Spin conditions in density-matrix bounds: SnH⁻, (6e, 5o)

The bond length is set to 1.82 Å. H is the Coulomb Hamiltonian of 6 electrons in the 5 natural orbitals of a CASSCF/def2-SVP (core potential on Sn) solution, averaged equally over ³A₂ and ¹A₁, with 9 inner orbitals (4 a₁, 1 a₂, 2 b₁, 2 b₂) kept full. This finite model is defined by its integrals in double precision, and its lower bounds say nothing about the continuum.

Orbitals (C2v labels; main atomic weights):
1 (a₁): Sn 5sσ
2 (a₁): σ; H 1s 55%, Sn 5p 44%
3 (b₁), 4 (b₂): Sn 5pπ
5 (a₁): σ*; Sn 5p 50%, H 1s 41%

The determinant Φ with occupations |22110⟩ and unpaired spins up lies at −213.9163 hartree. E is H's lowest triplet eigenvalue, in millihartree (mEh) from there, and −E will be called the correlation energy. How much does each way of imposing the spin tighten the lower bound, and can the bounds order the triplet and the singlet of this H?

Energy bounds are rounded outwards (lower ones down, upper ones up). The gaps and percentages that follow come from the printed numbers, and are rounded up where marked ≤.

⟨H⟩ is linear in the one- and two-electron density matrices (the moments), so its minimum under conditions that every state obeys is a lower bound, here certified in interval arithmetic. The minimizing moments are called the optimum. With annihilators a, occupations n = a†a and their total N, ⟨B†B⟩ ≥ 0 for any linear combination B of monomials aa (D), a†a† (Q) or a†a (G). For aaa (T1) or a†aa (T2), the three-electron terms cancel in ⟨B†B + BB†⟩ ≥ 0. T2′ is ⟨B†B + CC†⟩ ≥ 0, where C is of type a†aa and B adds single annihilators to it.

Full CI (12 ³A₂ functions) gives a state Ψ with the leading weights |22110⟩ 0.979, |20112⟩ 0.017, |21111⟩ 0.0022, |12111⟩ 0.0014, |02112⟩ 0.00039 and occupations 1.998, 1.963, 1.000, 1.000, 0.039. Ψ proves E ≤ −18.752 and is numerically exact, so a lower bound's gap to that is its own slack. The lowest singlet (¹A₁, led by |22200⟩ 0.491, |22020⟩ 0.491) is at most 16.017 and the lowest quintet (⁵A₂, led by |21111⟩ 0.919, |12111⟩ 0.074) is at most 277.2.

With only ⟨X(N − 6)⟩ = 0, for X = 1 or a†a, every spin is admitted. ⟨X(S_z − 1)⟩ = 0 admits every S ≥ 1. ⟨S²⟩ = 2 on spin-averaged moments admits mixtures, such as 2/3 singlet and 1/3 quintet (2/3×0 + 1/3×6 = 2). Those trial states give 2/3×16.017 + 1/3×277.2 ≈ 103.1, which is above E, so this mixture does no harm. One can also fix ⟨S²⟩ together with any S_z of the triplet. In the top component, S_z = 1, which is Ψ's and has 4 ↑ and 2 ↓ electrons, ⟨S₋S₊⟩ = 2 − 1×2 = 0, so ⟨XS₊⟩ = 0 as well.

Lower bounds on E, with gaps over the correlation energy:
imposed | moments | DQG | DQG+T1 | DQG+T1+T2′ | seconds | ⟨S²⟩ at DQG
no spin | 76 | −20.78 (11%) | −19.254 (2.7%) | −18.756 (0.021%) | 0.04/0.07/0.2 | 2.03
S², averaged | 76 | −20.702 (10%) | −19.019 (1.4%) | −18.755 (0.016%) | 0.04/0.07/0.2 | 2.00
S_z = 1 alone | 165 | −18.753 (≤ 0.0054%) | −18.753 (≤ 0.0054%) | −18.753 (≤ 0.0054%) | 0.09/0.1/0.4 | 2.00
S², S_z = 0 | 165 | −19.786 (5.5%) | −18.933 (0.97%) | −18.753 (≤ 0.0054%) | 0.09/0.1/0.5 | 2.00
S², S_z = 1, S₊ | 165 | −18.753 (≤ 0.0054%) | −18.753 (≤ 0.0054%) | −18.753 (≤ 0.0054%) | 0.09/0.2/0.5 | 2.00

The top component closes 99.9% of the averaged DQG gap.

With averaged moments, the DQG optimum violates T1, for example on orbitals 2 [σ], 3 [Sn 5pπ] and 5 [σ*]. Take B₁ = a₅↓a₃↑a₂↑ and B₂ = a₅↑a₃↓a₂↑ (braces are anticommutators).
rounded mean of | averaged Ψ | DQG
{B₁†, B₁} = n₂↑n₃↑n₅↓ + (1−n₂↑)(1−n₃↑)(1−n₅↓) = 1 − n₂↑ − n₃↑ − n₅↓ + n₂↑n₃↑ + n₂↑n₅↓ + n₃↑n₅↓ | 0.0011 | 0.0004
{B₂†, B₂} = n₂↑n₃↓n₅↑ + (1−n₂↑)(1−n₃↓)(1−n₅↑) | 0.0018 | −0.0004
{B₁†, B₂} = [n₂↑ + (1−n₂↑)]a†₃↑a†₅↓a₅↑a₃↓ = a†₃↑a†₅↓a₅↑a₃↓ | −0.0006 | 0.0018
The last column's −0.0004 for B₂ is already impossible, and the cross term makes it worse. For B = B₁ − B₂, ⟨B†B + BB†⟩ = 0.0004 − 0.0004 − 2×0.0018 = −0.0036, against 0.0041 in the averaged Ψ.

With averaged moments, the DQG optimum violates T2, for example on orbitals 3 [Sn 5pπ] and 5 [σ*]. For B = a†₅↓a₅↑a₃↓, {B†, B} = n₃↓n₅↑(1−n₅↓) + (1−n₃↓)(1−n₅↑)n₅↓ = n₅↓ + n₃↓n₅↑ − n₃↓n₅↓ − n₅↑n₅↓ has the mean 0.0025 in the averaged Ψ, but −0.0017 in that optimum.

The singlet is bounded with averaged moments and ⟨S²⟩ = 0. With the top component's bounds and the two trial energies, that encloses its height above the triplet.
conditions | singlet ≥ | at least | at most
DQG | 15.987 | 15.987 − (−18.752) = 34.739 | 16.017 − (−18.753) = 34.770
DQG+T1 | 16.016 | 16.016 − (−18.752) = 34.768 | 16.017 − (−18.753) = 34.770
DQG+T1+T2′ | 16.016 | 16.016 − (−18.752) = 34.768 | 16.017 − (−18.753) = 34.770
DQG proves that the triplet is the lower of the two in these orbitals, and the last rung pins the splitting to a width of 0.002, or 0.0058% of the trial energies' difference.